Anticommuting sets for the XY model on an infinite two-leg ladder

Each site has a spin ½ with Pauli matrices X, Y, Z, and a string is a product of these. H is the sum of h over all shifts of the site numbers by multiples of 2. Enclose the ground-state energy per cell, e₀, for
  (a) h = X₁X₂ − 2X₁X₃ − 2X₂X₄ + 3Y₁Y₂ + Y₁Y₃ + Y₂Y₄
  (b) h = −4X₁X₂ − 2X₁X₃ − 2X₂X₄ − 3Y₁Y₂ − 2Y₁Y₃ − 2Y₂Y₄
  (c) h = X₁X₂ + 2X₁X₃ + 2X₂X₄ − Y₁Y₂ − Y₁Y₃ − Y₂Y₄

Bounds are rounded outwards (lower ones down, upper ones up). Percentages come from the rounded numbers as printed.

(a) Giving each term its own lowest eigenvalue, e₀ ≥ −10. After averaging the state over shifts, a string and its shifts have the same mean. These terms anticommute:
  X₁X₂ with Y₁Y₃, Y₂Y₄
  X₁X₃ with Y₁Y₂, Y₃Y₄, Y₃Y₅
  X₂X₄ with Y₁Y₂, Y₃Y₄, Y₄Y₆
  Y₁Y₃ with X₃X₄, X₃X₅
  Y₂Y₄ with X₃X₄, X₄X₆
A sum Σ aP of mutually anticommuting strings squares to Σ a², so it is at least −√(Σ a²). Splitting the terms into such groups,
  X₁X₂ + Y₁Y₃ ≥ −√(1 + 1) = −√2
  3Y₁Y₂ − 2X₁X₃ ≥ −√(9 + 4) = −√13
  Y₂Y₄ − 2X₄X₆ ≥ −√(1 + 4) = −√5
and e₀ ≥ −√2 − √5 − √13 ≥ −7.2559.

Putting a = ⟨P⟩ gives Σ⟨P⟩² ≤ 1 on any such set. These inequalities can be added with weights, even where the sets overlap. The weighted sets
  2 × {X₁X₃, Y₁Y₂}
  1 × {X₁X₂, Y₁Y₃}
  1 × {X₂X₄, Y₁Y₂}
  1 × {Y₂Y₄, X₄X₆}
add up to ⟨X₁X₂⟩² + 2⟨X₁X₃⟩² + 2⟨X₂X₄⟩² + 3⟨Y₁Y₂⟩² + ⟨Y₁Y₃⟩² + ⟨Y₂Y₄⟩² ≤ 5. By Cauchy–Schwarz, with each squared coupling divided by its coefficient in that sum,
  ⟨h⟩² ≤ 5·(1 + 4/2 + 4/2 + 9/3 + 1 + 1) = 50,
so e₀ ≥ −5√2 ≥ −7.0711.

For an upper bound, take the state (unnormalized, with Z = 1 on ↑), repeated every two sites:
  2|↑↑⟩ − 3|↑↓⟩ + 3|↓↑⟩ − 2|↓↓⟩ on sites 1 and 2, with ⟨X₁⟩ = 12/13, ⟨Y₁⟩ = ⟨Y₂⟩ = 0, ⟨X₂⟩ = −12/13, ⟨X₁X₂⟩ = −1, ⟨Y₁Y₂⟩ = −5/13
A term's mean is the product of its parts' means in the blocks. This gives ⟨h⟩ = −1 − 2·(12/13)·(12/13) − 2·(−12/13)·(−12/13) + 3·(−5/13) = −940/169 ≤ −5.5621.

Hence −7.0711 ≤ e₀ ≤ −5.5621, a gap of 27% of the trial energy's depth below the spectrum's mean (at 0). A ring of 12 sites gives −5.978 (uncertified).

(b) Term by term, e₀ ≥ −15. Grouping the terms,
  −4X₁X₂ − 2Y₁Y₃ ≥ −√(16 + 4) = −2√5
  −3Y₁Y₂ − 2X₁X₃ ≥ −√(9 + 4) = −√13
  −2Y₂Y₄ − 2X₄X₆ ≥ −√(4 + 4) = −2√2
and e₀ ≥ −2√2 − 2√5 − √13 ≥ −10.9062.

The weighted sets
  6 × {X₁X₃, Y₁Y₂}
  7 × {X₁X₂, Y₁Y₃}
  4 × {X₂X₄, Y₁Y₂}
  5 × {X₁X₂, Y₂Y₄}
  2 × {Y₂Y₄, X₄X₆}
add up to 12⟨X₁X₂⟩² + 6⟨X₁X₃⟩² + 6⟨X₂X₄⟩² + 10⟨Y₁Y₂⟩² + 7⟨Y₁Y₃⟩² + 7⟨Y₂Y₄⟩² ≤ 24. By Cauchy–Schwarz,
  ⟨h⟩² ≤ 24·(16/12 + 4/6 + 4/6 + 9/10 + 4/7 + 4/7) = 3956/35,
so e₀ ≥ −10.6315.

For an upper bound, take the state, repeated every two sites:
  2|↑↑⟩ − 3|↑↓⟩ − 3|↓↑⟩ + 2|↓↓⟩ on sites 1 and 2, with ⟨X₁⟩ = ⟨X₂⟩ = −12/13, ⟨Y₁⟩ = ⟨Y₂⟩ = 0, ⟨X₁X₂⟩ = 1, ⟨Y₁Y₂⟩ = 5/13
This gives ⟨h⟩ = −4 − 2·(−12/13)·(−12/13) − 2·(−12/13)·(−12/13) − 3·(5/13) = −1447/169 ≤ −8.5621.

Hence −10.6315 ≤ e₀ ≤ −8.5621, a gap of 24% of the trial energy's depth below the spectrum's mean (at 0). A ring of 12 sites gives −9.201.

(c) Term by term, e₀ ≥ −8. Grouping the terms,
  X₁X₂ − Y₁Y₃ ≥ −√(1 + 1) = −√2
  −Y₁Y₂ + 2X₁X₃ ≥ −√(1 + 4) = −√5
  −Y₂Y₄ + 2X₄X₆ ≥ −√(1 + 4) = −√5
and e₀ ≥ −√2 − 2√5 ≥ −5.8864.

The weighted sets
  4 × {X₁X₃, Y₁Y₂}
  3 × {X₁X₂, Y₁Y₃}
  1 × {X₂X₄, Y₁Y₂}
  2 × {Y₁Y₃, X₃X₅}
  5 × {Y₂Y₄, X₄X₆}
add up to 3⟨X₁X₂⟩² + 6⟨X₁X₃⟩² + 6⟨X₂X₄⟩² + 5⟨Y₁Y₂⟩² + 5⟨Y₁Y₃⟩² + 5⟨Y₂Y₄⟩² ≤ 15. By Cauchy–Schwarz,
  ⟨h⟩² ≤ 15·(1/3 + 4/6 + 4/6 + 1/5 + 1/5 + 1/5) = 34,
so e₀ ≥ −√34 ≥ −5.8310.

For an upper bound, take these blocks side by side, repeated every four sites:
  6|↑↑⟩ + 5|↑↓⟩ − 5|↓↑⟩ − 6|↓↓⟩ on sites 1 and 3, with ⟨X₁⟩ = −60/61, ⟨Y₁⟩ = ⟨Y₃⟩ = 0, ⟨X₃⟩ = 60/61, ⟨X₁X₃⟩ = −1, ⟨Y₁Y₃⟩ = 11/61
  6|↑↑⟩ − 5|↑↓⟩ + 5|↓↑⟩ − 6|↓↓⟩ on sites 2 and 4, with ⟨X₂⟩ = 60/61, ⟨Y₂⟩ = ⟨Y₄⟩ = 0, ⟨X₄⟩ = −60/61, ⟨X₂X₄⟩ = −1, ⟨Y₂Y₄⟩ = 11/61
The terms of h and of its shift by 2 give e₀ ≤ [(−60/61)·(60/61) + 2·(−1) + 2·(−1) − 11/61 − 11/61 + (60/61)·(−60/61) + 2·(60/61)·(−60/61) + 2·(−60/61)·(60/61)]/2 ≤ −5.0827.

Hence −5.8310 ≤ e₀ ≤ −5.0827, a gap of 15% of the trial energy's depth below the spectrum's mean (at 0). A ring of 12 sites gives −5.245.